Pairing of 24 active spin-½ fermions in momentum shells of a periodic square: quasi-spin bounds

The model keeps seven levels at ε = 0, 1, 2, 4, 5, 8, 9 (in model units), with room for 1, 4, 4, 4, 8, 4, 4 time-reversed pairs. Of the 24 spin-½ fermions, one in level 4 and one in level 7 stay unpaired (seniority 2), and their fixed energy 13 is left out. With p_j pairs in level j, and S₊ = Σ S_j₊ creating a pair in any state,
H = 2 p₂ + 4 p₃ + 8 p₄ + 10 p₅ + 16 p₆ + 18 p₇ − G S₊S₋, G = 0.3.
Bound the lowest energy E in this sector.

Bounds are rounded outwards (lower ones down, upper ones up), and the terms that go into them to the safe side. Gaps come from the printed numbers, unless stated otherwise.

Blocking leaves Ω = 1, 4, 4, 3, 8, 4, 3 places for 11 pairs. The levels are quasi-spins 1/2, 2, 2, 3/2, 4, 2, 3/2, with S_j₊S_j₋ = p_j(Ω_j − p_j + 1). The Fermi sea p = (1, 4, 4, 2, 0, 0, 0) gives E ≤ 40 − 0.3·(1·1 + 4·1 + 4·1 + 2·2) = 36.1. The total quasi-spin is ≤ 27/2, so its Casimir gives S₊S₋ ≤ 11·17 = 187 and E ≥ 40 − 0.3·187 = −16.1. The state φ that attains 187 fills each level to 11/27, and has energy (11/27)·246 − 56.1 ≤ 44.13.

Schur complement. The state φ draws 11 of 27 places without replacement, so its energy variance is (11·16/26)·[3068/27 − (246/27)²] ≤ 207.256. Orthogonal to φ the quasi-spin is ≤ 25/2, so S₊S₋ ≤ 10·16 and H ≥ 40 − 0.3·160 = −8. With φ's energy rounded down, the lower root of (44.122 − E)(−8 − E) = 207.256 gives E ≥ −11.72.

Cauchy–Schwarz. With weights w = 0.07, 0.17, 0.18, 0.12, 0.28, 0.11, 0.07 of sum 1, S₊S₋ ≤ Σ S_j₊S_j₋/w_j, so H ≥ Σ f_j(p_j) with convex f_j:
f₁ = −(0.3/0.07) p(2 − p), increments −4.29
f₂ = 2 p − (0.3/0.17) p(5 − p), increments −5.06, −1.53, 2.00, 5.53
f₃ = 4 p − (0.3/0.18) p(5 − p), increments −2.67, 0.67, 4.00, 7.33
f₄ = 8 p − (0.3/0.12) p(4 − p), increments 0.50, 5.50, 10.50
f₅ = 10 p − (0.3/0.28) p(9 − p), increments 1.43, 3.57, 5.71, 7.86, 10.00, 12.14, 14.29, 16.43
f₆ = 16 p − (0.3/0.11) p(5 − p), increments 5.09, 10.55, 16.00, 21.45
f₇ = 18 p − (0.3/0.07) p(4 − p), increments 5.14, 13.71, 22.29
The 11 smallest increments end at 5.09 (next: 5.14) and give p = (1, 3, 3, 1, 2, 1, 0), so E ≥ −4.286 − 4.589 + 2 + 0.5 + 5 + 5.09 + 0 ≥ 3.71.

Two-level pieces. Write H as a sum of six pieces, each with one step of the spectrum and a share of G, so that E is at least the sum of their minima. With q pairs above level k, a piece is tridiagonal in q, for two quasi-spins that Perron–Frobenius makes maximal.
k | piece | quasi-spins | q | lowest ≥
1 | 2 q − 0.003 S₊S₋ | 1/2, 13 | 10 to 11 | 19.486
2 | 2 q − 0.033 S₊S₋ | 5/2, 11 | 6 to 11 | 8.096
3 | 4 q − 0.123 S₊S₋ | 9/2, 9 | 2 to 11 | −1.189
4 | 2 q − 0.066 S₊S₋ | 6, 15/2 | 0 to 11 | −3.935
5 | 6 q − 0.072 S₊S₋ | 10, 7/2 | 0 to 7 | −8.632
6 | 2 q − 0.003 S₊S₋ | 12, 3/2 | 0 to 3 | −0.465
Piece 1 has diagonal (19.487, 21.472) and off-diagonal −0.003·(√176). Shifted by −19.486, its pivots are 0.00100, 0.40 > 0.
Piece 2 has diagonal (8.469, 10.04, 11.743, 13.578, 15.545, 17.644) and off-diagonal −0.033·(√560, √960, √1134, √1040, √660). Shifted by −8.096, its pivots are 0.373, 0.309, 0.264, 0.807, 6.05, 9.4 > 0.
Piece 6 has diagonal (−0.462, 1.541, 3.556, 5.583) and off-diagonal −0.003·(√462, √600, √432). Shifted by 0.465, its pivots are 0.00300, 0.620, 4.01, 6.0 > 0.
Summing all six, E ≥ 13.36.

Barta. No off-diagonal element of H is positive, so E is at least the least local energy Hψ/ψ of any ψ > 0. With the amplitude Π x_j^p_j on each placement of the 11 pairs, Hψ/ψ = Σ 2ε_j p_j − G[11 + (Σ p_j/x_j)(Σ (Ω_j − p_j) x_j)]. For x = 1, 1, 0.964, 0.572, 0.398, 0.264, 0.233, the five lowest of the 2,954 fillings p and the highest are
(0, 0, 0, 0, 8, 0, 3): 134 − 0.3·(11 + 32.977·11.628) ≥ 15.66
(0, 0, 0, 0, 8, 1, 2): 132 − 0.3·(11 + 32.473·11.597) ≥ 15.72
(0, 0, 0, 0, 4, 4, 3): 158 − 0.3·(11 + 38.078·12.164) ≥ 15.74
(0, 0, 0, 0, 8, 2, 1): 130 − 0.3·(11 + 31.969·11.566) ≥ 15.77
(1, 4, 0, 0, 6, 0, 0): 68 − 0.3·(11 + 20.076·8.123) ≥ 15.77
(0, 0, 4, 3, 0, 1, 3): 110 − 0.3·(11 + 26.058·8.976) ≥ 36.53
So E ≥ 15.66.

The projected BCS state (S₁₊ + 0.81 S₂₊ + 0.63 S₃₊ + 0.34 S₄₊ + 0.25 S₅₊ + 0.13 S₆₊ + 0.11 S₇₊)¹¹|blocked⟩/11! has a squared norm of about 0.0317, the t¹¹ coefficient of (1 + t) (1 + 0.6561 t)⁴ (1 + 0.3969 t)⁴ (1 + 0.1156 t)³ (1 + 0.0625 t)⁸ (1 + 0.0169 t)⁴ (1 + 0.0121 t)³. It has ⟨p⟩ ≈ 0.872, 3.26, 2.90, 1.25, 2.17, 0.353, 0.193 and, from unrounded values, Σ 2ε_j⟨p_j⟩ ≤ 58.9491 and ⟨S₊S₋⟩ ≥ 124.9541, so E ≤ 58.9491 − 0.3·124.9541 ≤ 21.463. Barta's least and greatest local energies Hψ/ψ for a converged ψ > 0 (2,954 components, 80 ms) give 21.412 ≤ E ≤ 21.413, with ⟨p⟩ ≈ 0.872, 3.26, 2.88, 1.24, 2.19, 0.355, 0.198. That upper bound is a gain of 14.687 on the sea, of which this projected state misses 0.34%.

The column G = 0.3 gives the gap from each lower bound above to 21.413, as a share of that gain. The other two use their own gains, and retuned, unrounded bounds.
method | G = 0.075 | G = 0.3 | G = 1.2 | time
Casimir | 3663% | 255% | 35% | <1 ms
Schur | 4050% | 226% | 18% | <1 ms
Cauchy–Schwarz | 1150% | 121% | 50% | 90 ms
two-level pieces | 502% | 55% | 2.8% | 0.1 s
Barta | 386% | 39% | 1.8% | 40 ms